Certifying the spin gap of a C₁₄H₁₄ dication with one hexagon in the Hubbard model

The neutral parent is C₁₄H₁₄, with the SMILES [CH2]C(=CC=C)C=C1C([CH2])=CC=CC1=C. Its 14 carbons, numbered in that order, have one π orbital each, and the 14 bonds are 1–2–3–4–5, 6–7–8–9, 10–11–12–13–14, 2–6, 7–13 and 8–10. The Hamiltonian is H = −t Σ hᵢⱼ + U Σ nᵢ↑nᵢ↓, where hᵢⱼ = Σσ (c†ᵢσ cⱼσ + h.c.) hops along a bond. Here t = 1 and U = 2, so energies are in units of t.

For 12 π electrons in this finite lattice model, E(M) is the lowest energy with Sᶻ = M, that is, with total spin at least M. Is the ground state a singlet, and by what margin?

Bounds are rounded outwards (lower ones down, upper ones up). Gaps and ratios come from the rounded numbers.

The Hückel levels are ±2.315, ±1.893, ±1.414, ±1.328, ±1.067, ±0.395 and 0 (twice), so 12 free electrons close a shell below a gap of 0.395.

Free electrons have −16.82 at M = 0 and −16.43 at M = 1. With the interaction, matrix-product states of bond dimension 200 give E(0) ≤ −12.569 and E(1) ≤ −12.335.

The trial states suggest Δ = E(1) − E(0) ≈ 0.234, but a positive lower bound on Δ needs a lower bound on E(1) above −12.569. We minimize ⟨H⟩ over moments for which ⟨A†B⟩ is a positive semidefinite matrix, and verify the dual solution in interval arithmetic. The sector enters as ⟨A†Z⟩ = 0 for Z = Σnᵢ − 12 and, for M = 1, the total Sᶻ − 1. Moments are averaged over the symmetry (8↔13, 9↔14, 10↔12). Rung 0 draws A and B from 1, cᵢσ, nᵢ, nᵢ↑nᵢ↓, cᵢ↑cᵢ↓ and the spins Sᵢ, and each later rung adds a family, all together with adjoints, spin-rotated images and i ↔ j.

rung | added | moments | seconds | E(0) ≥ | E(1) ≥ | Δ ≥ | Δ ≤
0 | – | 446 and 817 | 0.8 | −16.823 | −16.429 | −3.860 | 4.488
1 | nᵢ↓cᵢ↑ on the 14 atoms | 626 and 1177 | 1.2 | −13.337 | −13.105 | −0.536 | 1.002
2 | Sᶻᵢcⱼ↑ + S⁻ᵢcⱼ↓ on the 14 bonds | 1239 and 2438 | 8.0 | −12.943 | −12.743 | −0.174 | 0.608
3 | c†ⱼ↓cᵢ↑cᵢ↓ on the 14 bonds | 2180 and 4366 | 37 | −12.909 | −12.707 | −0.138 | 0.574

No rung proves Δ > 0: the last leaves 0.372 between the bounds on E(1), which is 1.6 times the expected gap. The differences of each rung's two lower bounds, 0.232, 0.200 and 0.202 from rung 1 on, are only estimates. At rung 1, a rotation-invariant mixture with only ⟨S²⟩ ≥ 2 has 626 moments and gives E(1) ≥ −13.337, a loss of 0.232.

Some uncertified moments at rung 3, beside the symmetry-averaged trial states', are:

moment | M = 0, optimum | M = 0, trial | M = 1, optimum | M = 1, trial
⟨Sᶻ₁⟩ | 0.000 | 0.000 | 0.206 | 0.093
⟨Sᶻ₂⟩ | 0.000 | 0.000 | −0.004 | −0.015
⟨Sᶻ₃⟩ | 0.000 | 0.000 | 0.090 | 0.005
⟨Sᶻ₄⟩ | 0.000 | 0.000 | −0.006 | −0.002
⟨Sᶻ₅⟩ | 0.000 | 0.000 | 0.117 | −0.004
⟨Sᶻ₆⟩ | 0.000 | 0.000 | 0.092 | 0.131
⟨Sᶻ₇⟩ | 0.000 | 0.000 | 0.044 | 0.019
⟨Sᶻ₈⟩ | 0.000 | 0.000 | −0.002 | −0.025
⟨h₁₂⟩ | 1.256 | 1.287 | 1.162 | 1.294
⟨h₂₃⟩ | 0.994 | 1.012 | 0.980 | 0.967
⟨h₂₆⟩ | 0.919 | 0.849 | 0.987 | 0.905
⟨h₃₄⟩ | 1.153 | 1.128 | 1.163 | 1.147
⟨h₄₅⟩ | 1.417 | 1.449 | 1.371 | 1.437
⟨h₆₇⟩ | 1.256 | 1.379 | 1.143 | 1.174
⟨h₇₈⟩ | 0.851 | 0.789 | 0.877 | 0.886
⟨h₈₉⟩ | 1.288 | 1.336 | 1.231 | 1.165

For other values of U the first rungs give these lower bounds on Δ.

U | E(0) ≤ | E(1) ≤ | difference | rung 1 | rung 2
1 | −14.445 | −14.156 | 0.289 | 0.004 | 0.125
4 | −9.999 | −9.828 | 0.171 | −1.451 | −0.634
8 | −7.546 | −7.446 | 0.100 | −2.325 | −1.032
16 | −5.931 | −5.921 | 0.010 | −2.768 | −1.222